Certified correlations of the spin-(1, ½, ½) Heisenberg isosceles triangular tube

Each cell n ∈ ℤ has spins aₙ, bₙ and cₙ of lengths 1, ½ and ½ (ħ = 1), and

H = Σₙ [aₙ·aₙ₊₁ + bₙ·bₙ₊₁ + cₙ·cₙ₊₁ + 2 (aₙ·bₙ + bₙ·cₙ) + 0.25 aₙ·cₙ].

Bound the mean of O = cₙ·cₙ₊₁, averaged over n, in every ground state, and then other correlations.

Bounds, including those on probabilities, are rounded outwards (lower ones down, upper ones up). Widths and probabilities come from the printed bounds.

The spectrum of O runs from −0.75 to 0.25. A matrix-product state of bond dimension χ = 48 has energy at most U = −3.9526 per cell. A ground state of H is a trial state for H + tΣₙO, so if that operator's energy is at least L(t), then t⟨O⟩ ≥ L(t) − U.

For t = −1, that operator is the sum of the translates of

K = 0.55 a₁·a₂ + 0.45 a₂·a₃ + b₁·b₂ + 0.65 a₁·b₁ + 1.35 a₂·b₂ + 0.9 b₁·c₁ + 1.1 b₂·c₂ − 0.35 a₁·c₁ + 0.6 a₂·c₂.

The lowest sectors of K begin at −3.426 for total spin 0, −3.8275 for 1 and −3.808 for 2. So ⟨O⟩ ≤ (−3.828 + 3.9526)/(−1) ≤ −0.124.

Averaged over translations, any state's density matrix on the consecutive sites a₁, b₁, c₁, a₂, b₂, c₂, a₃, b₃, c₃ (written a₁…c₃) has equal marginals on its first and last six spins. Minimizing the energy over all such matrices, at round values of t picked with hindsight from the optimization below, gives:

t | L(t) | ⟨O⟩
−2 | −3.679 | ≤ −0.136
−1 | −3.737 | ≤ −0.215
−0.5 | −3.898 | ≤ −0.109
2 | −4.952 | ≥ −0.500
5 | −6.381 | ≥ −0.486
10 | −8.837 | ≥ −0.489

With t optimized for each side, and shown rounded, the interval closes as follows. Each row rests on separate certificates, which are not printed. At infinite t, H drops out, which leaves a bound on O alone, such as an end of its spectrum. Widths are fractions of the operator's spectral range.

best cluster tried of each length, by L(0) | L(0) | best t (lower, upper) | ⟨O⟩ | width | time
a₁…c₂ | −4.745 | ∞, −1.57 | −0.75 to 0.044 | 79% | 0.1 s
a₁…a₃ | −4.280 | ∞, −1.28 | −0.75 to −0.170 | 58% | 0.2 s
c₁…a₄ | −4.139 | 7.6, −1.297 | −0.491 to −0.181 | 31% | 0.4 s
a₁…c₃ | −4.084 | 5.0, −1.37 | −0.486 to −0.228 | 26% | 1 s

Without any U, a₁…c₃ allows −0.501 to 0.25; with U = −2.87499 (χ = 1), −0.501 to 0.25; with U = −3.504 (χ = 2), −0.501 to 0.071; with U = −3.819 (χ = 4), −0.500 to −0.137; with U = −3.915 (χ = 8), −0.492 to −0.202.

The same method bounds other means. The last two columns, from the density matrix that gives L(0) and from the trial state, are uncertified.

operator | spectral range | proved on a₁…c₃ | width | at L(0) | trial state
aₙ·aₙ₊₁ | 3 | −1.433 to −1.100 | 11% | −1.305 | −1.208
bₙ·bₙ₊₁ | 1 | −0.366 to −0.108 | 26% | −0.247 | −0.222
cₙ·cₙ₊₁ | 1 | −0.486 to −0.228 | 26% | −0.392 | −0.348
aₙ·bₙ | 1.5 | −0.918 to −0.500 | 28% | −0.747 | −0.745
bₙ·cₙ | 1 | −0.565 to −0.136 | 43% | −0.373 | −0.395
aₙ·cₙ | 1.5 | 0.075 to 0.5 | 28% | 0.394 | 0.420
cₙ·aₙ₊₁ | 1.5 | −0.667 to −0.043 | 42% | −0.393 | −0.392
bₙ·aₙ₊₁ | 1.5 | 0.293 to 0.499 | 14% | 0.439 | 0.406
cₙ·bₙ₊₁ | 1 | 0.071 to 0.249 | 18% | 0.202 | 0.194

These averages over n have consequences. The spins aₙ and aₙ₊₁ are entangled for at least some n, as −1.1 < −1, the limit for separable states. The spins aₙ and bₙ add up to ½ with mean probability 66.6 to 94.6%. The term 0.25 aₙ·cₙ has a positive mean energy, at least 0.018.